The first gap of a non-separable two-dimensional optical lattice, without searching the zone

An atom in the infinite continuum has H = −(∂x² + 1.5∂y²) + V, of period 2π in each coordinate, with

V = −C₁ − 0.8 C₂ + 0.6 C₃ + 0.8 C₄ + 1.5 C₅
C₁ = cos x
C₂ = cos y
C₃ = cos 2x
C₄ = cos 2x cos y
C₅ = cos 2x cos 2y

All quantities are dimensionless, and Eₙ(k) is the nth Bloch level. Bound Δ = min E₂(k) − max E₁(k).

Bounds are rounded outwards (lower ones down, upper ones up). Percentages and bounds on Δ come from the printed numbers.

First compare with separable potentials. For factors in [−1, 1], a product falls short of 1 by at most the sum of their shortfalls, and is at most the mean of their squares. Both bounds are exact at the origin:

−1 + cos 2x + cos y ≤ C₄ ≤ 1/2 + (1/4) cos 4x + (1/4) cos 2y
−1 + cos 2x + cos 2y ≤ C₅ ≤ 1/2 + (1/4) cos 4x + (1/4) cos 4y
V ≥ V₋ = −2.3 − cos x + 2.9 cos 2x + 1.5 cos 2y
V ≤ V₊ = 1.15 − cos x + 0.6 cos 2x + 0.575 cos 4x − 0.8 cos y + 0.2 cos 2y + 0.375 cos 4y

Their bands are sums of one-dimensional bands, whose edges are periodic or antiperiodic levels. Leaving out the constants:

axis | V₋: band 1 starts above | V₋: band 2 starts above | V₊: band 1 ends below
x | −0.961 | −0.772 | −0.290
y | −0.183 | 0.138 | −0.055

So E₁ ≤ 1.15 − 0.29 − 0.055 = 0.805 and, exciting along x, E₂ ≥ −2.3 − 0.772 − 0.183 = −3.255. These bounds overlap, so they don't decide whether there is a gap.

Next put walls at x, y = ±π. Every Bloch state is allowed by free (Neumann) walls, and every state within hard (Dirichlet) walls obeys any Bloch condition. So at all k, E₂ is at least the second free level N₂, and E₁ at most the first hard level D₁. The box's states separate by parity. Term by term V ≥ −(1×1 + 0.8×1 + 0.6×1 + 0.8×1 + 1.5×1) = −4.7, and subdividing the cell proves V ≥ v = −3.75.

The factor cosⁿ(x/2) vanishes on the walls, and has ⟨−∂x²⟩ = n²/(8n − 4) and ⟨cos hx⟩ = n!²/[(n − h)!(n + h)!]. The product with n = 1 and 2 has kinetic energy 1/4 + 1/2, and ⟨C₁⟩ = 1/2, ⟨C₂⟩ = 2/3, ⟨C₃⟩ = 0, ⟨C₄⟩ = 0 and ⟨C₅⟩ = 0. So D₁ ≤ −0.283.

N₂ is the least of the second all-even free level and the other parities' lowest ones.

In large bases of sines and cosines, Ritz's method and a Schur complement, with V ≥ −3.75 on the omitted functions, give:

walls | first function | its energy | lowest level | second level
free | 1 | 0 | [−0.657, −0.656] | [0.986, 0.987]
free | sin(y/2) | 0.775 | [0.323, 0.324] | –
free | sin(x/2) | 0.75 | [−0.13973, −0.13972] | –
free | sin(x/2) sin(y/2) | 1.525 | [1.244, 1.245] | –
hard | cos(x/2) cos(y/2) | −0.275 | [−0.50633, −0.50632] | –

So N₂ ≥ −0.13973, from the sin(x/2) level, D₁ ≤ −0.50632, and Δ ≥ 0.36659. Conversely, E₂ ≤ −0.13972 at k = (1/2, 0) and E₁ ≥ −0.50633 at (1/2, 1/2), so Δ ≤ 0.36661. Reflected in the walls, a box's states are Bloch states, and here the walls lose nothing within the precision. Smaller bases, with at least one function for each level, fall short of that upper bound on Δ as follows.

kinetic energy up to | free functions | N₂ ≥ | D₁ ≤ | Δ ≥ | relative shortfall | time
1 | 5 | −2.54 | −0.27 | −2.27 | 719% | 7 ms
2.5 | 10 | −1.27 | −0.27 | −1.00 | 373% | 17 ms
5 | 17 | −0.23 | −0.32 | 0.09 | 75% | 9 ms
10 | 33 | −0.154 | −0.476 | 0.322 | 12% | 12 ms
20 | 60 | −0.1399 | −0.5047 | 0.3648 | 0.49% | 11 ms
40 | 117 | −0.13973 | −0.50631 | 0.36658 | 0.0082% | 16 ms

Moving one pair of walls to 0 and 2π gives N₂ ≥ −0.606 and D₁ ≤ −0.087 for x; N₂ ≥ −0.56 and D₁ ≤ 0.357 for y. Each of these fails to separate the bands.